Model of an ion on its first red and second blue sidebands with a Stark term: lowest level of a sector

A doublet (σz = ±1, σ₊ = σ₋† = |↑⟩⟨↓|) couples to an untruncated oscillator a. In units of a's quantum,
H = a†a + 1.5σz + 0.5σz a†a + 0.2(aσ₊ + a†σ₋) + 0.6(a†²σ₊ + a²σ₋).
Enclose the lowest energy E among the states that H connects to |0,↓⟩ (no quanta).

Bounds are rounded outwards (lower ones down, upper ones up). Gaps, misses and percentage errors come from the printed numbers.

aσ₊ annihilates |0,↓⟩, and a†²σ₊ and a†σ₋ alternately generate |0,↓⟩, |2,↑⟩, |3,↓⟩, |5,↑⟩, |6,↓⟩, …. In this chain d(n) = ⟨n|H|n⟩ and β(n) = ⟨n−1|H|n⟩², counting sites from 0.
|3j,↓⟩: d(2j) = 3j − 1.5 − 0.5(3j) = 1.5j − 1.5, β(2j) = 0.04(3j).
|3j+2,↑⟩: d(2j+1) = (3j+2) + 1.5 + 0.5(3j+2) = 4.5j + 4.5, β(2j+1) = 0.36(3j+2)(3j+1).
Thus d = −1.5, 4.5, 0, 9, 1.5, 13.5, 3, 18, … and β = 0, 0.72, 0.12, 7.2, 0.24, 20.16, 0.36, 39.6, ….

For any weight q > 0, a link can lower the energy by at most qψ(n)² + (β/q)ψ(n−1)², by a completed square. So H ≥ diag R, with R(n) = d(n) − q(n) − β(n+1)/q(n+1) and q(0) = 0. The weights q(2j) = 0.1(3j) and q(2j+1) = 1.5(3j+2) give
R(2j) = 1.5j − 1.5 − 0.1(3j) − 0.24(3j+1) = 0.48j − 1.74,
R(2j+1) = 4.5j + 4.5 − 1.5(3j+2) − 0.4 = 1.1.
So R = −1.74, 1.1, −1.26, 1.1, −0.78, … and E ≥ R(0) = −1.74.

Now keep sites 0 to 3 exact. For the tail, q(2j) = 0.125(3j) and q(2j+1) = 1.25(3j+2) give
R(2j) = 1.5j − 1.5 − 0.125(3j) − 0.288(3j+1) = 0.261j − 1.788,
R(2j+1) = 4.5j + 4.5 − 1.25(3j+2) − 0.32 = 0.75j + 1.68.
Beyond site 3, R(n) ≥ R(4) = −1.266 ≥ x = −1.6204, so there the pivots of H − x, eliminated inwards by p(n) = d(n) − x − β(n+1)/p(n+1), are at least q(n). From q(4) = 0.75, rounding down:
p(3): 10.6204 − 0.24/0.75 → 10.3004
p(2): 1.6204 − 7.2/10.3004 → 0.9213
p(1): 6.1204 − 0.12/0.9213 → 5.9901
p(0): 0.1204 − 0.72/5.9901 → 0.0002
All are positive, so E ≥ −1.6204. The state ψ = (100, −14, 5, −1) has Σψ² = 10222 and Σdψ² = −15000 + 882 + 9 = −14109, and the links subtract 2(1400√0.72 + 70√0.12 + 5√7.2) ≥ 2451.2, so ⟨H⟩ ≤ (−14109 − 2451.2)/10222 ≤ −1.62.

The coupling lowers the level by S = d(0) − E ≈ 0.120. Each row is a separate certificate, whose pivots keep more digits than the worked ones.
last site kept | lower (pivots) | upper (chain cut there) | gap/S | time
1 | −1.6241 | −1.6176 | 0.054 | 4 ms
2 | −1.6228 | −1.6191 | 0.031 | 3 ms
3 | −1.620202 | −1.620144 | 4.8e-4 | 3 ms
4 | −1.620183 | −1.620157 | 2.2e-4 | 3 ms
6 | −1.62016802 | −1.62016786 | 1.3e-6 | 4 ms
7 | −1.6201679372 | −1.6201679349 | 1.9e-8 | 4 ms

The bound −1.74 misses by 100% of S, of which 48% is ⟨R⟩ − R(0) and 52% the dropped squares. Uncertified, ⟨a†a⟩ ≈ 0.0483 and ⟨σz⟩ ≈ −0.960.

Second-order perturbation theory about site 0 gives −1.5 − 0.72/6 ≈ −1.62000, which is too high by 0.14% of S. Fourth order adds (0.72/6²)(0.72/6 − 0.12/1.5) ≈ 0.00080, and the sum, −1.61920, is too high by 0.81% of S.